Exactly solvable pieces for the SU(3) Heisenberg model on an eight-coordinated cubic net, J = (1, 1/2)

SU(3) spins, each with three colours, sit on an infinite eight-coordinated cubic net. Its 3D cell has six sites (A1 to A6), and A4(0,−1,0) is A4 shifted by (0,−1,0) cells. Each cell's 24 bonds form two symmetry classes:
class 1, J₁ = 1: A1–A2, A1–A3, A1–A4(0,−1,0), A1–A5(−1,−1,0), A2–A3, A2–A4(0,−1,−1), A2–A6(0,−1,−1), A3–A5(0,−1,0), A3–A6(1,0,0), A4–A5(−1,0,0), A4–A6, A5–A6(1,1,0) (making a connected net)
class 2, J₂ = 1/2: A1–A2(−1,−1,0), A1–A3(−1,0,−1), A1–A4(−1,−1,−1), A1–A5, A2–A3(0,−1,−1), A2–A4, A2–A6(1,0,−1), A3–A5(0,0,1), A3–A6(0,0,−1), A4–A5(−1,−1,−1), A4–A6(−1,0,−1), A5–A6 (making a connected net)
H = Σ J Pᵢⱼ counts each bond once, and Pᵢⱼ swaps two sites' colours. Bound the ground-state energy per site, e.

Decimal bounds are rounded outwards (lower ones down, upper ones up). Gaps and percentages come from the printed numbers.

Let pₖ be the mean of ⟨P⟩ over class k. The classes have 2 and 2 bonds per site, so e = 2p₁ + p₂. An operator inequality on a small piece, averaged over its symmetry copies, constrains p₁ and p₂ in any state. Minimizing e under such constraints gives a lower bound. A piece's sites are numbered as listed. The sum C of all swaps within a set equals Σ (column − row) over the boxes of its Young diagram, which has at most three rows, and subsets' diagrams combine by the Littlewood–Richardson rule. Diagrams are given by row lengths, in the order of the C terms.

Single bonds allow −1 ≤ p₁, p₂ ≤ 1, so e ≥ −3, with the optimum p = (−1, −1).

Stars.
(a) On the four-arm star {A1, A2, A3, A4(0,−1,0), A5(−1,−1,0)}, P₁₂+P₁₃+P₁₄+P₁₅ = C(1…5) − C(2…5) has minimum −2, at [2,2,1] [2,2] (C = −2, 0) and [3,1,1] [3,1] (C = 0, 2), and next −1, at [4,1] [4] (C = 5, 6). Its four bonds of class 1 give 4p₁ ≥ −2, which the last optimum's −4 violates.
(b) On the eight-arm star {A1, A2, A3, A5, A4(0,−1,0), A2(−1,−1,0), A3(−1,0,−1), A5(−1,−1,0), A4(−1,−1,−1)}, P₁₂+P₁₃+P₁₄+P₁₅+P₁₆+P₁₇+P₁₈+P₁₉ = C(1…9) − C(2…9) has minimum −2, at [4,4,1] [4,4] (C = 6, 8), [5,3,1] [5,3] (C = 8, 10), [6,2,1] [6,2] (C = 12, 14) and others, and next −1. Its bonds 1–2, 1–3, 1–5, 1–8 (class 1) and 1–4, 1–6, 1–7, 1–9 (class 2) give 4p₁ + 4p₂ ≥ −2, which the last optimum's −8 violates.
By (a) and (b), e = (1/4)(4p₁) + (1/4)(4p₁ + 4p₂) ≥ −1/2 − 1/2 = −1, now at p = (−1/2, 0).

Simplices gain nothing, as p = (−1/2, 0) still satisfies the one inequality kept for these pieces: 3p₁ ≥ −3, from equal weights on the triangle {A1, A2, A3}.

Complete multipartite pieces.
(c) On the square {A1, A6, A5, A5(−1,−1,0)} (opposite corners first), P₁₃+P₁₄+P₂₃+P₂₄ = C(1…4) − C(3,4) − C(1,2) has minimum −2, at [2,1,1] [2] [1,1] (C = −2, 1, −1) and [2,2] [2] [2] (C = 0, 1, 1), up to swapping like groups of sites, and next 0, for example at [2,1,1] [1,1] [1,1] (C = −2, −1, −1). Its bonds 1–4, 2–4 (class 1) and 1–3, 2–3 (class 2) give 2p₁ + 2p₂ ≥ −2, which the last optimum's −1 satisfies.
They gain nothing, as p = (−1/2, 0) still satisfies the one inequality kept for these pieces.

Pieces with weighted inner bonds gain nothing, as p = (−1/2, 0) still satisfies all 5 inequalities kept for these pieces, which aren't listed here.

Trial states give upper bounds.
A group of n sites, antisymmetrized in n colours, has P = −1 inside. Between groups of n and m sites with s colours in common, ⟨P⟩ = s/(nm).
Colour {A1, A4(0,−1,0)} with 1,2, {A2} with 3, {A3, A6(1,0,0)} with 1,2 and {A5} with 3, and repeat in every cell. Then p₁ = (2 × (−1) + 8 × 0 + 2 × 1/2)/12 = −1/12 and p₂ = (8 × 0 + 4 × 1/2)/12 = 1/6, so e ≤ 0.
Colour {A1, A2, A3} with 1,2,3, {A4, A1(0,1,0), A5(−1,0,0)} with 1,2,3, {A5, A3(0,1,0), A6(1,1,0)} with 1,2,3 and {A2(0,0,1), A4(0,−1,0), A6(0,−1,0)} with 1,2,3, and repeat by (1,1,0), (1,0,1) and (0,1,1). Then p₁ = (12 × (−1) + 12 × 1/3)/24 = −1/3 and p₂ = 1/3, so e ≤ −1/3 < −0.3333.
Random colours have e = 1, and the second state gains 4/3 on that.

Each row keeps the pieces above it, except in the last column. Gaps run from the exact fractions above to the −1/3 of the second state, relative to that gain.
pieces added | inequalities kept for these pieces (the strongest for each left side) | e ≥ | gap | e ≥ from these and single bonds
single bonds | 4 | −3.0000 | 200% | −3.0000
stars | 7 | −1.0000 | 50% | −1.0000
simplices | 1 | −1.0000 | 50% | −3.0000
complete multipartite pieces | 1 | −1.0000 | 50% | −2.0000
pieces with weighted inner bonds | 5 | −1.0000 | 50% | −3.0000
The last column also rests on:
  for complete multipartite pieces, e = p₁ + (1/2)(2p₁ + 2p₂) ≥ −1 − 1 = −2
Of the inequalities kept in all rows together, ten aren't printed above, as no bound in the table needs them.

So −1.0000 ≤ e ≤ −0.3333. The second state leaves slack 2/3 in (a) and 2 in (b). Multiplied by 1/4 and 1/4, that is 25% and 75% of the gap of 2/3. With e ≤ −1/3, single bonds and the lettered inequalities force −0.500 ≤ p₁ ≤ 0.167; −0.667 ≤ p₂ ≤ 0.667.

With unweighted pieces alone, the bound depends on the number of colours as follows:
colours | inequalities that decide | e ≥
2 | 4p₁ + 4p₂ ≥ −1 (eight-arm star); 3p₁ ≥ 0 (triangle) | −1/4
3 | 4p₁ ≥ −2 (four-arm star); 4p₁ + 4p₂ ≥ −2 (eight-arm star) | −1
4 | 4p₁ ≥ −3 (four-arm star); 4p₁ + 4p₂ ≥ −3 (eight-arm star) | −3/2
5 | p₁ ≥ −1 (bond); 4p₁ + 4p₂ ≥ −4 (eight-arm star) | −2
6 | p₁ ≥ −1 (bond); 4p₁ + 4p₂ ≥ −5 (eight-arm star) | −9/4
8 | p₁ ≥ −1 (bond); 4p₁ + 4p₂ ≥ −7 (eight-arm star) | −11/4